Nucleation of superconductivity in a film in a stepped magnetic field

The linearized Ginzburg–Landau operator H = −∂²/∂x² + (−i∂/∂y − A(x))² acts in the continuum strip, with ∂ψ/∂x = 0 at x = 0 and ∂ψ/∂x = 0 at x = 3. The field B = A′ is 0 for 0 < x < 1.5 and 2 for 1.5 < x < 3, and A(0) = 0. Enclose E, the bottom of the spectrum.

Bounds are rounded outwards (lower ones down, upper ones up), and the least values of G and the parabolas' minima are rounded down. Gaps come from the printed numbers.

Here A = 0 and 2x − 3 in turn. For ψ = e^(iky)f(x), the potential for f is (A − k)², with lowest level E(k).

From above, take f = 15 − 2x − x² on 0 < x < 3.
x | ∫f² | ∫f′² | ∫Af² | ∫A²f²
0 to 1.5 | 39573/160 | 39/2 | 0 | 0
1.5 to 3 | 8523/160 | 129/2 | 2727/64 | 59697/1120
The best k is ⟨A⟩ ≈ 0.1417, with energy 0.2794 + 0.1773 − 0.0201, so E ≤ 0.437.

At k = 0.1, for any continuous F, expanding ∫(f′ + Ff)² ≥ 0 bounds E(k) by the least of G = F′ − F² + (A − 0.1)².
x | F | G | least
0 to 0.25 | 0.28x | 0.29 − 0.0784x² | 0.285
0.25 to 0.5 | −0.01 + 0.32x | 0.3299 + 0.0064x − 0.1024x² | 0.307
0.5 to 0.75 | −0.03 + 0.36x | 0.3691 + 0.0216x − 0.1296x² | 0.312
0.75 to 1 | −0.06 + 0.4x | 0.4064 + 0.048x − 0.16x² | 0.294
1 to 1.25 | −0.18 + 0.52x | 0.4976 + 0.1872x − 0.2704x² | 0.309
1.25 to 1.5 | −0.38 + 0.68x | 0.5456 + 0.5168x − 0.4624x² | 0.280
1.5 to 1.75 | −0.68 + 0.88x | 10.0276 − 11.2032x + 3.2256x² | 0.299
1.75 to 2 | −0.68 + 0.88x | 10.0276 − 11.2032x + 3.2256x² | 0.300
2 to 2.25 | −0.2 + 0.64x | 10.21 − 12.144x + 3.5904x² | 0.283
2.25 to 2.5 | 1.51 − 0.12x | 7.2099 − 12.0376x + 3.9856x² | 0.302
2.5 to 2.75 | 5.81 − 1.84x | −25.9861 + 8.9808x + 0.6144x² | 0.305
2.75 to 3 | 14.17 − 4.88x | −196.0589 + 125.8992x − 19.8144x² | 0.317
The boundary terms have the right sign, as F(0) = 0 ≥ 0 and F(3) = −0.47 ≤ 0, so E(0.1) ≥ 0.280, against an uncertified estimate of 0.364.

A ranges from 0 to 3, and beyond those k the potential only rises. In between, E(k) − k² is a minimum of functions linear in k, so it's concave and lies above its chords. Fine step potentials bound E(k) at each node:
k | E(k) ≥ | parabola below E back to the last node (rounded) | its minimum
0 | 0.370 | – | –
0.3 | 0.401 | k² − 0.1967k + 0.3700 | 0.360 at 0.10
1.2 | 1.058 | k² − 0.7700k + 0.5420 | 0.393 at 0.39
3 | 1.993 | k² − 3.68056k + 4.03467 | 0.648 at 1.84
The weakest stretch, 0 to 0.3, gives E ≥ 0.360.

Finite elements at k = 0.09 give E ≤ 0.363627. Adding nodes where the bound is weakest, with each E(k) bounded to five places:
nodes | weakest k | lower | gap/max abs(B) | seconds
2 | 1.23 | −1.2 | 0.78 | 0.06
4 | 0.10 | 0.3611 | 0.0013 | 0.1
6 | 0.09 | 0.363584 | 2.2e-5 | 0.1
With 6 nodes, the parabolas stay above the unrounded upper bound outside [0.08, 0.1], so any minimizing k lies there.

At k = 0.09, ⟨x⟩ ≈ 0.80, ⟨(A − k)²⟩ ≈ 0.0994 and E″ ≈ 1.8, and the regions hold 0.87075 and 0.12925 of the state (uncertified).